TE gap above band 1 of a hexagonal photonic crystal of round holes, with plane group p3

Light in the plane of an infinite crystal obeys −∇·(∇H/ε) = (2πν)² H, for the field perpendicular to the plane, where ν is 1 over the vacuum wavelength. The cell is spanned by two unit vectors 120° apart. With centres in fractional coordinates, ε = 1 in a disc of radius 0.08 centred at (1/3, 2/3); ε = 1 in discs of radius 0.17 centred at (0, 0.8), (0.2, 0.2) and (0.8, 0); and ε = 9 elsewhere. Bound max ν₁(k) and min ν₂(k) over the Brillouin zone.

Bounds, including that on |k|, are rounded outwards (lower ones down, upper ones up). So are the percentages that bound gap/midgap, which come from the printed bounds on ν.

Wave vectors are listed in the reciprocal basis, so exp(2πi G·r) is periodic for integers G = (h, j), and |G|² = (4/3)[h² + hj + j²]. The discs fill f = π×0.08²/(√3/2) ≈ 0.02322 and 3×π×0.17²/(√3/2) ≈ 0.3145 of the cell. So 1/ε has mean 0.4113 and Fourier coefficients (8/9) × Σ f F S, where F = 2J₁(x)/x at x = 2π|G| × radius, and S is the mean of exp(−2πi G·r) over the centres. These are the first few, with each entry calculated from unrounded values:

G | G² | x | F | S | coefficient
(1, 0) | 4/3 | 0.58, 1.23 | 0.958, 0.822 | −0.5 − 0.866i, 0.539 | 0.1140 − 0.0171i
(1, 1) | 4 | 1.01, 2.14 | 0.879, 0.528 | 1, −0.064 + 0.438i | 0.0087 + 0.0647i
(2, 0) | 16/3 | 1.16, 2.47 | 0.841, 0.410 | −0.5 + 0.866i, −0.206 | −0.0323 + 0.0150i
(1, 2) | 28/3 | 1.54, 3.26 | 0.733, 0.144 | −0.5 + 0.866i, −0.436 + 0.709i | −0.0252 + 0.0417i
(2, 1) | 28/3 | 1.54, 3.26 | 0.733, 0.144 | −0.5 − 0.866i, −0.436 + 0.709i | −0.0252 + 0.0155i
(3, 0) | 12 | 1.74, 3.70 | 0.666, 0.029 | 1, −0.206 | 0.0121
(2, 2) | 16 | 2.01, 4.27 | 0.573, −0.076 | 1, −0.436 + 0.709i | 0.0211 − 0.0151i

Write [g] for a function's matrix in the kept plane waves. Ritz's method, with [1/ε], gives upper bounds. By Cauchy–Schwarz, multiplication by a positive g is at least the operator that is [1/g]⁻¹ on those waves and 0 on the rest. Apply that to g = 1/ε − 1/c, with a constant c > 9. The omitted waves then decouple and see ε = c. So replacing [1/ε] by 1/c + [1/g]⁻¹ gives lower bounds, so long as each omitted wave has |k + G|² ≥ cν².

For example, at k = (1/2, 0) keep the two waves with |k + G|² = 1/3, the next having 1. The better standing wave puts 0.3377 − 0.1297 of its squared gradient in the discs, so its Ritz value is ν² ≈ (1/3)×(0.2080/1 + 0.7920/9), and ν₁ ≤ 0.315. For ν = 0.206, c ≈ 23.56, and the replacement's smaller eigenvalue is 1/c + 1/(0.2080×1.0443 + 0.7920×14.563) ≈ 0.1275, at least ν²/|k|² ≈ 0.1273. So ν₁ ≥ 0.206 there.

Symmetry and time reversal leave 1/6 of the zone, a triangle with corners Γ = (0, 0), K′ = (2/3, −1/3) and K = (1/3, 1/3). There |k| ≤ 0.667, so c = (least omitted |G| − 0.667)²/0.47², rounded down, serves up to ν = 0.47. The usual inverse rule, [ε]⁻¹, is the limit c → ∞, which has no such guarantee. Where a coarse search puts the edges:

waves | next G² | c | ν₁ at K′ | ν₂ at M = (1/2, 0) | ν₂ by the inverse rule | time
19 | 28/3 | 25.8 | [0.243, 0.291] | [0.268, 0.370] | 0.282 | 7 ms
61 | 76/3 | 86.3 | [0.250, 0.266] | [0.293, 0.337] | 0.296 | 14 ms
199 | 76 | 293 | [0.2519, 0.2597] | [0.299, 0.324] | 0.300 | 0.1 s
595 | 676/3 | 931 | [0.2523, 0.2566] | [0.301, 0.318] | 0.302 | 1.7 s

With 595 waves, the symmetry points and corners have:

k | vacuum ν² | ν₁ | ν₂
Γ | 0, 4/3 (×6) | [0.000, 0.001] | [0.437, 0.446]
M = (1/2, 0) | 1/3 (×2) | [0.222, 0.228] | [0.301, 0.318]
K′ | 4/9 (×3) | [0.252, 0.257] | [0.324, 0.340]

The quadratic form is convex in k. So on a triangle, the top Ritz value in the centre's lowest state is greatest at a corner, and bounds ν₁ from above. Five triangles give ν₁ ≤ 0.323:

corners | its ν there
Γ, (1/3, −1/6), (1/6, 1/6) | 0.089, 0.176, 0.176
(1/6, 1/6), (1/3, −1/6), (1/3, 1/12) | 0.168, 0.180, 0.205
(1/6, 1/6), (1/3, 1/12), K | 0.177, 0.206, 0.306
(1/3, −1/6), (1/2, 0), K | 0.233, 0.249, 0.323
(1/3, −1/6), K′, (1/2, 0) | 0.203, 0.301, 0.264

For ν₂, take the lower-bound form, replace it by its tangent in k at the centre, and add a large penalty, of rank one, on its own lowest state there. The least eigenvalue is then at most ν₂², and concave in k, so it's least at a corner. Five triangles give ν₂ ≥ 0.244:

corners | its ν there
Γ, (1/3, −1/6), (1/6, 1/6) | 0.429, 0.377, 0.377
(1/6, 1/6), (1/3, −1/6), (1/3, 1/12) | 0.381, 0.375, 0.330
(1/6, 1/6), (1/3, 1/12), K | 0.381, 0.332, 0.276
(1/3, −1/6), (1/2, 0), K | 0.352, 0.284, 0.244
(1/3, −1/6), K′, (1/2, 0) | 0.372, 0.283, 0.272

Now bisect the worst cell repeatedly, each half keeping its parent's bound if that is better.

triangles | max ν₁ ≤ | min ν₂ ≥ | gap/midgap ≥ | time
1 + 1 | 0.350 | 0.158 | not proved | 1.5 s
5 + 5 | 0.323 | 0.244 | not proved | 8.9 s
20 + 20 | 0.262 | 0.296 | 12.1% | 38 s
80 + 80 | 0.257 | 0.301 | 15.7% | 160 s

So 0.257 < ν < 0.301 has no TE mode. Conversely ν₁ ≥ 0.2523 at K′ and ν₂ ≤ 0.318 at M = (1/2, 0), which encloses both edges and limits the ratio to 23.1%. Before rounding, the cutoff's uncertainty in those two levels makes up nearly all of the enclosures' combined width. Those two Ritz states hold 93% and 64% of their electric energy where ε = 9.

TM modes fill this gap: band 2 runs from below 0.241 at M = (1/2, 0) to above 0.403 at Γ.

With 301 waves and other sizes:

radius | max ν₁ | min ν₂
0.065, 0.155 | [0.245, 0.250] | [0.272, 0.295]
0.075, 0.165 | [0.249, 0.256] | [0.289, 0.313]